The transverse-field Ising model on a triangulated polyhedron with 14 vertices, at Γ = 1

With Pauli matrices on 14 sites, H = C − Γ Σ Xᵢ and C = Σ J ZᵢZⱼ over 36 bonds:
J = 2 on 1–4, 2–6, 3–4, 6–8, 8–14, 10–11, 10–12
J = 1 on 1–2, 1–3, 1–5, 2–3, 3–6, 3–9, 4–9, 5–7, 6–9, 7–8, 7–10, 7–11, 8–11, 9–13, 11–12, 11–14, 12–13, 12–14
J = −1 on 2–5, 4–5, 4–7, 4–10, 5–6, 6–7, 8–9, 8–13, 9–10, 10–13, 13–14
Bound the lowest energy E₀.

Bounds are rounded outwards (lower ones down, upper ones up), and the values g(b) are rounded down before they are summed. Errors come from the printed bounds.

C is least, −23, in 4 configurations, such as {1,3,6,7,11,12} down, which frustrates 1–3, 3–6, 4–7, 4–9, 5–6, 7–11, 8–14, 9–13, 11–12. So −23 − 14×1 = −37 ≤ E₀ ≤ −23. Give each site half of its bonds' energy, of size at most ½Σ|J|. Xᵢ anticommutes with that, so E₀ ≥ −6×√(1² + 2.5²) − 4×√(1² + 3²) − 4×√(1² + 4²) ≥ −45.298. That ignores frustration. Sharing out only 0.2C, and bounding the rest by C's minimum, E₀ ≥ −0.8×23 − 6×√(1² + 0.5²) − 4×√(1² + 0.6²) − 4×√(1² + 0.8²) ≥ −34.896.

No off-diagonal element is positive, so E₀ ≥ min Hψ/ψ over configurations, for any ψ > 0 (Barta). Take ψ = r^(C/2) with r = 0.758. If flipping site i raises C by 2bᵢ, then Hψ/ψ = Σ g(bᵢ) with g(b) = −b/2 − 0.758ᵇ, which is at least −4.109 at b = 8, −3.19 at 6, −2.751 at 5, −2.331 at 4, −1.936 at 3, −1.575 at 2, −1.258 at 1, −1 at 0, −0.82 at −1, −0.741 at −2, −0.797 at −3, −1.03 at −4, −1.497 at −5, −2.273 at −6, −5.176 at −8. The worst configuration at 8 of the 28 values of C:
C | configurations | down spins of the worst | Hψ/ψ
−23 | 4 | {1,3,6,7,11,12} | g(8) + g(5) + 3g(4) + 4g(3) + 4g(2) + g(1) ≥ −29.155
−21 | 16 | {1,2,3,8,9,11,12} | 2g(8) + g(5) + 2g(4) + 2g(3) + 3g(2) + 2g(1) + g(0) + g(−1) ≥ −28.564
−19 | 44 | {1,3,8,9,12} | g(8) + g(6) + g(5) + g(4) + 4g(3) + 2g(2) + g(1) + 2g(0) + g(−2) ≥ −27.274
−5 | 1500 | {1,2,3,6,8,9,11,12} | g(8) + g(5) + g(4) + 2g(3) + g(2) + g(1) + 3g(0) + g(−1) + g(−2) + g(−5) + g(−8) ≥ −27.13
5 | 1360 | {2,3,4,8,9,13} | 2g(8) + g(3) + g(1) + 2g(−1) + 3g(−2) + 2g(−3) + 2g(−4) + g(−8) ≥ −24.105
13 | 352 | {5,7,12} | g(5) + g(4) + g(3) + g(0) + g(−1) + 3g(−2) + 2g(−3) + g(−5) + 2g(−6) + g(−8) ≥ −23.874
27 | 8 | {1,2,3,4,9,13} | g(4) + 2g(−1) + 3g(−3) + 3g(−4) + g(−5) + g(−6) + 3g(−8) ≥ −28.75
35 | 2 | {1,2,3,4,6,9,13} | 4g(−3) + 2g(−4) + 2g(−5) + 4g(−6) + 2g(−8) ≥ −27.686
The other 20 values of C give at least −28.029, so Barta's bound is E₀ ≥ −29.155.

The eigenvector certifies −25.87063 ≤ E₀ ≤ −25.87062. It has mean X ≈ 0.42, and weight ≈ 0.43 on the 4 minima of C. Optimized Barta and Rayleigh bounds, with sizes counted after symmetry, and errors from that upper end relative to the 2.87062 that it gains below −23:
  log ψ ∝ C (1 parameter): −29.129 (114%) and −25.054 (28%)
  a weight per bond (19 parameters, 0.2 s): −26.909 (36%) and −25.578 (10%)
  + ZᵢZⱼ at distance 2 (38 parameters, 0.9 s): −26.432 (20%) and −25.764 (3.7%)
  + all ZᵢZⱼ (49 parameters, 0.8 s): −26.298 (15%) and −25.798 (2.5%)
  + any function of each bᵢ (77 parameters, 5 s): −26.058 (6.5%) and −25.840 (1.1%)
Minimizing ⟨H⟩ subject only to ⟨O†O⟩ ≥ 0 needs no enumeration. It gives −27.748 (65%; 154 moments) with O spanned by 1 and single Paulis and −27.334 (51%; 591 moments, 0.2 s) with bond ZZ too.

The two simple lower bounds at other fields, each retuned, with wC shared out among the sites and the rest bounded by C's minimum:
Γ | w | anticommutation ≥ | r | Barta ≥ | E₀ ≤
0.25 | 0.05 | −25.98 | 0.62 | −23.92 | −23.17
3 | 0.6 | −58.69 | 0.8723 | −50.51 | −46.40
10 | 1 | −146.69 | 0.9535 | −143.25 | −141.36